Free energy of the spin-½ Heisenberg antiferromagnet on the bilayer honeycomb lattice with two types of bond at T = 3

The infinite bilayer honeycomb lattice has sites A, B, C and D in each cell (x,y). With a bare letter meaning cell 0, the bonds of type 1 are the translates of A–C, A–C(−1,0), A–C(0,−1), B–D, B–D(−1,0) and B–D(0,−1); those of type 2 are the translates of A–B and C–D. Each site has Pauli matrices σ = (X, Y, Z), and H is the sum of σᵢ·σⱼ over bonds of type 1 and (1/4) σᵢ·σⱼ over bonds of type 2. Bound f = −T ln tr e^(−H/T) per site.

Bounds are rounded outwards (lower ones down, upper ones up). Gaps and their scale Δ come from the printed numbers, and Δ is rounded up.

Cover the lattice with copies of a tile of N sites. The product of their Gibbs states gives Nf ≤ −T ln tr e^(−H_tile/T) + ⟨cut bonds⟩ (Gibbs–Bogoliubov). For a lower bound, put bonds related by H's symmetries in one class, and divide each coupling in the tile by the share of its class that the tiles keep. H is then the mean of that tiling's symmetric images, and as f is concave in H, Nf is at least the scaled tile's free energy.

The tile 1 = A, 2 = B, 3 = C, 4 = D has these levels.
total spin 0: (−5 − 2√13)/2, (−5 + 2√13)/2
total spin 1: −5/2, −3/2, 3/2
total spin 2: 5/2
The trace is e^(2.03518) + 3e^(5/6) + 3e^(1/2) + e^(−0.369) + 3e^(−1/2) + 5e^(−5/6) ≈ 24.187, and the cut bonds average zero, so f ≤ −2.3893. Scaling 1–3, 2–4 by 3 makes the trace e^(6.01085) + 3e^(13/6) + 3e^(11/6) + e^(−1.68) + 3e^(−11/6) + 5e^(−13/6) ≈ 454.02, so f ≥ −4.5887.

These are the bounds from the tiles found to keep the most squared coupling, with times that leave out that search.
N | bonds kept | f ≥ | f ≤ | time
4 | 4 of 8 | −4.5887 | −2.3893 | 0.02 s
8 | 10 of 16 | −3.6095 | −2.5112 | 0.04 s
12 | 18 of 24 | −3.2579 | −2.6372 | 3 s

Now order the sites by y, then x, then letter. Give each a shield, a few earlier sites, and let h be its bonds to earlier sites. By strong subadditivity, f is at least the mean over sites of ⟨h⟩ − T[S(site and shield) − S(shield)]. Each term alone is at least −T ln λmax(R), where R is e^(−h/T) traced over the site.
A has the earlier neighbours C(−1,0), C(0,−1), and R has eigenvalues 2.000, 3.214 (×3). Its shield then grows by D(−1,0), D(0,−1), C(1,−1), D(1,−1).
B has the earlier neighbours A, D(−1,0), D(0,−1), and R has eigenvalues 2.022 (×2), 2.946 (×2), 3.390 (×4). Its shield then grows by D(1,−1), C(1,−1), D(2,−1).
C has the earlier neighbour A, and R = 2.434. Its shield then grows by C(1,−1), B, D(1,−1), C(−1,0), C(2,−1).
D has the earlier neighbours C, B, and R has eigenvalues 2.257, 2.526 (×3). Its shield then grows by D(1,−1), C(1,−1), D(−1,0), D(2,−1).
So −(3/4) ln(3.214 × 3.390 × 2.434 × 2.526) gives f ≥ −3.16. The Markov entropy decomposition instead minimizes that mean over density matrices that agree wherever their images under H's symmetries overlap, with shields grown to k sites. Its gap to the best tiling's f ≤ −2.6372 is given relative to Δ = 0.852, the most that the best lower bound lets f lie below −T ln 2.
k | unknown averages | f ≥ | gap/Δ | time
1 | 7 | −3.1241 | 57% | 0.3 s
2 | 8 | −3.0287 | 46% | 0.2 s
3 | 22 | −2.9834 | 41% | 0.4 s
4 | 63 | −2.9597 | 38% | 0.9 s
5 | 217 | −2.9337 | 35% | 4 s
6 | 1017 | −2.9308 | 34% | 32 s

These are some uncertified averages in the density matrices that attain those bounds, with a dash where none of them holds the sites.
average | k = 1 | k = 2 | k = 6
⟨XX⟩ on A, C | −0.439 | −0.417 | −0.368
⟨XX⟩ on A, B | −0.210 | −0.203 | −0.094
⟨ZZ⟩ on C(−1,0), C(0,−1) | 0.333 | 0.240 | 0.103
⟨ZZ⟩ on A, D(−1,0) | 0.251 | 0.238 | 0.052
⟨ZZ⟩ on A, C(1,−1) | – | −0.462 | −0.063

For comparison, the high-temperature series −T ln 2 − (147/64)T⁻¹ − (193/128)T⁻² + (7009/2048)T⁻³ is no bound. It is set beside the bounds on f here.
T | k = 5 ≥ | tiles ≤ | series
12 | −8.519 | −8.452 | −8.518
6 | −4.576 | −4.436 | −4.568
3 | −2.934 | −2.637 | −2.886
3/2 | −2.586 | −2.025 | −2.227
3/4 | −2.676 | −1.910 | 1.849